Order of two Bloch levels at k = (0, 1/2) in an oblique lattice with plane group p2

A particle in the infinite continuum has H = −∇² + V, with

V = 0.6 C₁ + 0.4 C₂ + 0.3 C₃
C₁ = cos x
C₂ = cos(x − y)
C₃ = cos(x + y)

The coordinates are the phases bᵢ·r of the cell's reciprocal basis, so ∇² = ∂x² + 0.5∂x∂y + 1.25∂y², with energies in units of ħ²b₁²/2m. Reciprocal vectors G = (h, j) have integer entries, and |G|² = h² + 0.5hj + 1.25j².

At Bloch vector k = (0, 1/2), sector A is even under (x, y) → (−x, −y). Sector B is odd under (−x, −y). Bound their lowest levels, E_A and E_B, and Δ = E_B − E_A.

Bounds are rounded outwards (lower ones down, upper ones up). Percentages, and bounds on Δ for this V, come from the printed numbers.

Term by term, V ≥ v = −(0.6×1 + 0.4×1 + 0.3×1) = −1.3.

Sector A has symmetrized waves of kinetic energy 0.3125, 1.0625, 1.5625, …, of which nine are needed.

function | kinetic energy t | mean square
f₁ = cos(y/2) | 0.3125 | 1/2
f₂ = cos(x − y/2) | 1.0625 | 1/2
f₃ = cos(x + y/2) | 1.5625 | 1/2
f₄ = cos(3y/2) | 2.8125 | 1/2
f₅ = cos(x − 3y/2) | 3.0625 | 1/2
f₆ = cos(2x − y/2) | 3.8125 | 1/2
f₇ = cos(x + 3y/2) | 4.5625 | 1/2
f₈ = cos(2x + y/2) | 4.8125 | 1/2
f₉ = cos(2x − 3y/2) | 5.3125 | 1/2

C₁f₁ = (1/2) f₂ + (1/2) f₃
C₂f₁ = (1/2) f₂ + (1/2) f₅
C₃f₁ = (1/2) f₃ + (1/2) f₇
Vf₁ = 0.5 f₂ + 0.45 f₃ + 0.2 f₅ + 0.15 f₇
C₁f₂ = (1/2) f₁ + (1/2) f₆
C₂f₂ = (1/2) f₁ + (1/2) f₉
C₃f₂ = (1/2) f₄ + (1/2) f₈
Vf₂ = 0.5 f₁ + 0.15 f₄ + 0.3 f₆ + 0.15 f₈ + 0.2 f₉

So f₁ has energy θ = 0.3125, and squared couplings (after normalization) w₂ = 0.5² = 0.25, w₃ = 0.45² = 0.2025, w₅ = 0.2² = 0.04 and w₇ = 0.15² = 0.0225. Orthogonal to f₁ and f₂, H ≥ t + v ≥ 1.5625 − 1.3 = 0.2625. So E = −0.281 is a lower bound if the Schur complement of H − E on f₁ and f₂ is nonnegative. Each other function lowers that by at most the product of its couplings over t + v − E, which leaves 1/2 × [[a, b], [b, c]], with
a = 0.5935 − 0.2025/0.5435 − 0.04/2.0435 − 0.0225/3.5435 ≥ 0.1949
c = 1.3435 − 0.0225/1.7935 − 0.09/2.7935 − 0.0225/3.7935 − 0.04/4.2935 ≥ 1.2834
b = 0.5
As a > 0 and ac ≥ b², E_A ≥ −0.281. From above, f₁ + u f₂ has energy (0.3125 + u + 1.0625 u²)/(1 + u²), and u = −0.5 gives E_A ≤ 0.063.

Sector B starts at t = 0.3125, 1.0625, 1.5625, …, of which nine are needed.

function | t | mean square
g₁ = sin(y/2) | 0.3125 | 1/2
g₂ = sin(x − y/2) | 1.0625 | 1/2
g₃ = sin(x + y/2) | 1.5625 | 1/2
g₄ = sin(3y/2) | 2.8125 | 1/2
g₅ = sin(x − 3y/2) | 3.0625 | 1/2
g₆ = sin(2x − y/2) | 3.8125 | 1/2
g₇ = sin(x + 3y/2) | 4.5625 | 1/2
g₈ = sin(2x + y/2) | 4.8125 | 1/2
g₉ = sin(2x + 3y/2) | 8.3125 | 1/2

C₁g₁ = −(1/2) g₂ + (1/2) g₃
C₂g₁ = (1/2) g₂ − (1/2) g₅
C₃g₁ = −(1/2) g₃ + (1/2) g₇
Vg₁ = −0.1 g₂ + 0.15 g₃ − 0.2 g₅ + 0.15 g₇
C₁g₃ = (1/2) g₁ + (1/2) g₈
C₂g₃ = (1/2) g₄ + (1/2) g₆
C₃g₃ = −(1/2) g₁ + (1/2) g₉
Vg₃ = 0.15 g₁ + 0.2 g₄ + 0.2 g₆ + 0.3 g₈ + 0.15 g₉

Here θ = 0.3125, and w₂ = 0.1² = 0.01, w₃ = 0.15² = 0.0225, w₅ = 0.2² = 0.04 and w₇ = 0.15² = 0.0225. Keeping g₁ and g₃, with E = −0.257 below 1.0625 − 1.3:
a = 0.5695 − 0.01/0.0195 − 0.04/2.0195 − 0.0225/3.5195 ≥ 0.0304
c = 1.8195 − 0.04/1.7695 − 0.04/2.7695 − 0.09/3.7695 − 0.0225/7.2695 ≥ 1.7554
b = 0.15
As a > 0 and ac ≥ b², E_B ≥ −0.257. From above, g₁ + u g₃ has energy (0.3125 + 0.3 u + 1.5625 u²)/(1 + u²), and u = −0.12 gives E_B ≤ 0.295.

So far −0.32 ≤ Δ ≤ 0.576, which leaves the order open. Now let P project on a sector's n functions of least kinetic energy, listed above or not. Ritz's upper bound ignores the rest. Schur's lower bound keeps the couplings to them, but lowers V to −1.3 among them. Aronszajn's lowers W = V + 1.3 ≥ 0 to WP(PWP)⁻¹PW, and also bounds the second level, which Temple's inequality needs.

sector | n | Ritz (upper) | Schur | Aronszajn | Temple | (upper − best lower)/splitting | time
A | 1 | 0.32 | −0.62 | −0.43 | no bound | 223% | 4 ms
A | 3 | −0.040 | −0.089 | −0.084 | −0.136 | 13% | 4 ms
A | 7 | −0.0690 | −0.0778 | −0.0772 | −0.0955 | 2.4% | 4 ms
A | 17 | −0.0756342 | −0.0756414 | −0.0756412 | −0.0757046 | 0.0021% | 4 ms
A | 38 | −0.07564076 | −0.07564077 | −0.07564077 | −0.07564078 | 3.0×10⁻⁶% | 6 ms
B | 1 | 0.32 | −0.26 | −0.25 | no bound | 170% | 4 ms
B | 3 | 0.283 | 0.247 | 0.248 | 0.188 | 10% | 4 ms
B | 7 | 0.26081 | 0.25979 | 0.25984 | 0.25506 | 0.29% | 4 ms
B | 17 | 0.2600391 | 0.2600355 | 0.2600355 | 0.2599812 | 0.0011% | 4 ms

Hence 0.33567626 ≤ Δ ≤ 0.33567987, and A is lower. Among all the levels at this k (uncertified), E_A is band 1 and E_B is band 2.

First-order perturbation theory gives Δ = 0, missing the splitting. Second order gives 0.3125 − 0.25/0.75 − 0.2025/1.25 − 0.04/2.75 − 0.0225/4.25 ≈ −0.2027 for A, which is provably too low, by about 38% of |Δ|. For B it gives 0.3125 − 0.01/0.75 − 0.0225/1.25 − 0.04/2.75 − 0.0225/4.25 ≈ 0.2613, which is provably too high, by about 0.38% of |Δ|.

By Hellmann–Feynman, ⟨C⟩ is a level's slope in that term's amplitude. Every term has mean 0 in f₁ and g₁. The means in the converged states are uncertified, and the last column is proved.

term | mean in state A | in state B | Δ without the term
C₁ | −0.61 | −0.25 | [−0.000001, 0.000001]
C₂ | −0.45 | 0.05 | [0.111, 0.112]
C₃ | −0.29 | 0.07 | [0.221, 0.222]